Ground-state phase diagram of the 4-state Potts model on the two-sublattice honeycomb lattice

The infinite two-sublattice honeycomb lattice consists of the integer points (x, y) with x − y ≡ 1 (type A) or 2 (type B) mod 3, with metric R² = x² + xy + y². Each site has one of 4 colours s, and H = Σ J δ(sᵢ, sⱼ), counting each pair once, with couplings labelled by symmetry class.

class | R² | example | pairs per site
1 | 1 | (1,0) to (0,1), A–B | 3/2
2′ | 3 | (2,0) to (0,1), B–B | 3/2
3 | 4 | (1,0) to (−1,0), A–B | 3/2

Bound the ground-state energy per site, E₀, for all real J₁, J₂′ and J₃.

With spatial averages P = ⟨δ(sᵢ, sⱼ)⟩, the energy per site is E = (3/2)J₁P₁ + (3/2)J₂′P₂′ + (3/2)J₃P₃. An inequality that holds in every state of a small cluster can be averaged over all the cluster's symmetry images. That makes it a linear constraint on these moments in any configuration, periodic or not. Below, a, b, c, … are the values on a cluster's sites, in order, and brackets give the classes of their pairs.

On the triangle a (1,0), b (2,0), c (0,1) [ab, ac in class 1; bc in 2′], weights −1, 1, 1 give ⟨Σ N²⟩ = 3 − 4P₁ + 2P₂′ ≥ 1, or L₁ = 1 − 2P₁ + P₂′ ≥ 0. Here N is the total weight of the sites of one colour, and 4 integers with a given sum have the least Σ N² when as equal as possible.
On the right triangle a (−1,0), b (1,0), c (0,1) [bc in 1; ac in 2′; ab in 3], weights 1, 1, −1 give ⟨Σ N²⟩ = 3 − 2P₁ − 2P₂′ + 2P₃ ≥ 1, or L₂ = 1 − P₁ − P₂′ + P₃ ≥ 0.
On the sites of L₂, weights 1, −1, 1 give ⟨Σ N²⟩ = 3 − 2P₁ + 2P₂′ − 2P₃ ≥ 1, or L₃ = 1 − P₁ + P₂′ − P₃ ≥ 0.
On the sites of L₂, weights −1, 1, 1 give ⟨Σ N²⟩ = 3 + 2P₁ − 2P₂′ − 2P₃ ≥ 1, or L₄ = 1 + P₁ − P₂′ − P₃ ≥ 0.
On the centred triangle a (1,−1), b (1,0), c (2,0), d (0,1) [ab, bc, bd in 1; ac, ad, cd in 2′], weights 1, −1, 1, 1 give ⟨Σ N²⟩ = 4 − 6P₁ + 6P₂′ ≥ 1+1, or L₅ = 1 − 3P₁ + 3P₂′ ≥ 0.
On a (1,0), b (2,0), c (0,1), d (1,2) [ab, ac in 1; bc, bd, cd in 2′; ad in 3], weights −1, 1, 1, 1 give ⟨Σ N²⟩ = 4 − 4P₁ + 6P₂′ − 2P₃ ≥ 1+1, or L₆ = 1 − 2P₁ + 3P₂′ − P₃ ≥ 0.

These, with the obvious P₁ ≥ 0, P₂′ ≥ 0 and P₃ ≥ 0, enclose a polytope with 8 vertices. As E is linear, its least value at a vertex bounds E₀ from below.

vertex | k with Lₖ = 0 | P₁ | P₂′ | P₃ | E
I | 1, 2, 3, 4 | 1 | 1 | 1 | (3J₁ + 3J₂′ + 3J₃)/2
II | 2, 4 | 0 | 1 | 0 | 3J₂′/2
III | 1, 2, 5 | 2/3 | 1/3 | 0 | (2J₁ + J₂′)/2
IV | 1, 3, 5, 6 | 2/3 | 1/3 | 2/3 | (2J₁ + J₂′ + 2J₃)/2
V | 5, 6 | 1/3 | 0 | 1/3 | (J₁ + J₃)/2
VI | – | 0 | 0 | 0 | 0
VII | 5 | 1/3 | 0 | 0 | J₁/2
VIII | 3, 4, 6 | 0 | 0 | 1 | 3J₃/2

Periodic structures realize these:
I: colour 1 everywhere.
II: colour 1 on type A and colour 2 on type B.
III: colour 1 where x − y ≡ 1, 2 mod 6; otherwise colour 2 (4-site cell).
IV: colour 1 at (0,1); otherwise colour 2, with periods (3,0), (0,3) (6-site √3×√3 cell).
V: colour 1 at (1,2); colour 2 at (1,0), (2,0); otherwise colour 3, with periods (3,0), (0,3) (6-site √3×√3 cell).
VI: colour 1 at (0,1); colour 2 at (1,2); colour 3 at (2,0); otherwise colour 4, with periods (3,0), (0,3) (6-site √3×√3 cell).
VII: colour 1 at (1,2); colour 2 at (1,0), (3,1); colour 3 at (2,0), (2,1); otherwise colour 4, with periods (2,2), (−2,4) (8-site 2×2 cell).
VIII: colour 1 at (1,0), (1,2); colour 2 at (2,0), (0,2); colour 3 at (0,1), (2,1); otherwise colour 4, with periods (2,2), (−2,4) (8-site 2×2 cell).

As all 8 are realized, the bound is always exact. A realized vertex is a ground state wherever no adjacent vertex (in brackets) is lower, for example:
II: J₁ + J₃ ≥ 0 (I), J₁ ≥ J₂′ (III), J₂′ ≤ 0 (VI), J₃ ≥ J₂′ (VIII).
III: J₁ + 2J₂′ + 3J₃ ≥ 0 (I), J₂′ ≥ J₁ (II), J₃ ≥ 0 (IV), J₁ + J₂′ ≤ 0 (VII).
IV: J₁ + 2J₂′ + J₃ ≥ 0 (I), J₃ ≤ 0 (III), J₁ + J₂′ + J₃ ≤ 0 (V), J₃ ≥ 2J₁ + J₂′ (VIII).
V: J₁ + J₂′ + J₃ ≥ 0 (IV), J₃ ≤ 0 (VII), 2J₃ ≥ J₁ (VIII).
VI: J₂′ ≥ 0 (II), J₁ ≥ 0 (VII), J₃ ≥ 0 (VIII).
VII: J₁ + J₂′ ≥ 0 (III), J₃ ≥ 0 (V), J₁ ≤ 0 (VI).
VIII: J₁ + J₂′ ≥ 0 (I), J₂′ ≥ J₃ (II), 2J₁ + J₂′ ≥ J₃ (IV), J₁ ≥ 2J₃ (V), J₃ ≤ 0 (VI).

The last table starts from the box in which each moment has its own range, and admits the Lₖ by cluster size. It counts the region's vertices and those that a structure realizes. The searches whose results were kept took under 0.01 s, with candidate clusters and inequalities already listed.

inequalities | vertices | realized | relative volume
none | 8 | 4 | 2.45
up to 3 sites | 7 | 5 | 1.06
up to 4 sites | 8 | 8 | 1.00